The second gap of the optical superlattice 2.5 cos 4x − 2.5 cos 10x

An atom on the infinite line has H = −d²/dx² + V with V = 2.5 cos 4x − 2.5 cos 10x, of period π, in recoil units. Bound the gap between bands 2 and 3.

Bounds are rounded outwards (lower ones down, upper ones up). Percentages, and bounds on the gap for this V, come from the printed numbers.

V is even, so by Floquet theory gap n lies between the levels aₙ and bₙ that grow out of cos nx and sin nx. Here they are a₂ and b₂, of period π. Subdividing the period proves V ≥ v = −4.59, against −5 from the amplitudes alone.

a₂ is the second level among 1, cos 2x, cos 4x, …, where
V × 1 = 2.5 cos 4x − 2.5 cos 10x
V cos 2x = 1.25 cos 2x + 1.25 cos 6x − 1.25 cos 8x − 1.25 cos 12x
V cos 4x = 1.25 − 1.25 cos 6x + 1.25 cos 8x − 1.25 cos 14x
Twice the mean of f(H − E)g, for f and g up to cos 4x, is the matrix

  [−2E, 0, 2.5]
  [0, 5.25 − E, 0]
  [2.5, 0, 16 − E]

At E = 5.26 its pivots in Gaussian elimination (exact in sign) are −10.5, −0.0100 and 11.3. As two are negative, min–max gives a₂ < 5.26. On the omitted waves H − E ≥ q² + v − E, where q ≥ 6 is the wave number. So the Schur complement is at least the matrix minus Σ uuᵀ/(q² + v − E), with u each wave's column of couplings. For the lower bound take E = 5.14:

omitted | u | denominator
cos 6x | (0, 1.25, −1.25) | 36 − 4.59 − 5.14 = 26.27
cos 8x | (0, −1.25, 1.25) | 64 − 4.59 − 5.14 = 54.27
cos 10x | (−2.5, 0, 0) | 100 − 4.59 − 5.14 = 90.27
cos 12x | (0, −1.25, 0) | 144 − 4.59 − 5.14 = 134.27
cos 14x | (0, 0, −1.25) | 196 − 4.59 − 5.14 = 186.27

The entries that change are
(1, 1): −10.28 − 6.25/90.27 ≈ −10.3492
(2, 2): 0.11 − 1.5625/26.27 − 1.5625/54.27 − 1.5625/134.27 ≈ 0.0101
(2, 3): 0 + 1.5625/26.27 + 1.5625/54.27 ≈ 0.0883
(3, 3): 10.86 − 1.5625/26.27 − 1.5625/54.27 − 1.5625/186.27 ≈ 10.7633

The pivots become −10.3, 0.0101 and 10.6. As only one is negative, a₂ ≥ 5.14.

b₂ is the lowest level among sin 2x, sin 4x, sin 6x, …, where
V sin 2x = −1.25 sin 2x + 1.25 sin 6x + 1.25 sin 8x − 1.25 sin 12x
V sin 4x = 1.25 sin 6x + 1.25 sin 8x − 1.25 sin 14x
V sin 6x = 1.25 sin 2x + 1.25 sin 4x + 1.25 sin 10x − 1.25 sin 16x
Up to sin 6x the matrix is

  [2.75 − E, 0, 1.25]
  [0, 16 − E, 1.25]
  [1.25, 1.25, 36 − E]

At E = 2.71 its pivots are 0.0400, 13.3 and −5.89. As one is negative, b₂ < 2.71. For the lower bound take E = 2.66:

omitted | u | denominator
sin 8x | (1.25, 1.25, 0) | 64 − 4.59 − 2.66 = 56.75
sin 10x | (0, 0, 1.25) | 100 − 4.59 − 2.66 = 92.75
sin 12x | (−1.25, 0, 0) | 144 − 4.59 − 2.66 = 136.75
sin 14x | (0, −1.25, 0) | 196 − 4.59 − 2.66 = 188.75
sin 16x | (0, 0, −1.25) | 256 − 4.59 − 2.66 = 248.75

The entries that change are
(1, 1): 0.09 − 1.5625/56.75 − 1.5625/136.75 ≈ 0.05104
(1, 2): 0 − 1.5625/56.75 ≈ −0.02753
(2, 2): 13.34 − 1.5625/56.75 − 1.5625/188.75 ≈ 13.30419
(3, 3): 33.34 − 1.5625/92.75 − 1.5625/248.75 ≈ 33.31687

The pivots become 0.0510, 13.3 and 2.43. As none is negative, b₂ ≥ 2.66.

So 2.43 ≤ a₂ − b₂ ≤ 2.6. With other numbers of waves in each sector:

waves | b₂ | a₂ | uncertainty/gap | time
2 | [2.656, 2.751] | [5.150, 5.251] | 7.9% | 3 ms
3 | [2.663, 2.703] | [5.14, 5.26] | 6.4% | 2 ms
4 | [2.665, 2.678] | [5.158, 5.200] | 2.2% | 2 ms
5 | [2.665, 2.678] | [5.161, 5.173] | 1.0% | 2 ms
6 | [2.665702, 2.665719] | [5.161, 5.173] | 0.48% | 2 ms
7 | [2.665702, 2.665719] | [5.161431, 5.161450] | 0.0014% | 2 ms
8 | [2.6657024, 2.6657049] | [5.161431, 5.161450] | 0.00086% | 2 ms

The gap therefore lies in [2.4957261, 2.4957476].

Perturbatively, a₂ − b₂ is about twice the amplitude for scattering from wave number −2 to 2. Keeping only forward steps:
−2 → 2: 1.25
Twice that is about 2.50, which is 1.00 times the true value.

Changing one amplitude:

amplitude of cos 10x | a₂ − b₂
2.5 | [2.49, 2.50]
0 | [2.49, 2.50]
−1.25 | [2.49, 2.50]
−2.5 | [2.49, 2.50]
−5 | [2.49, 2.50]
−7.5 | [2.49, 2.50]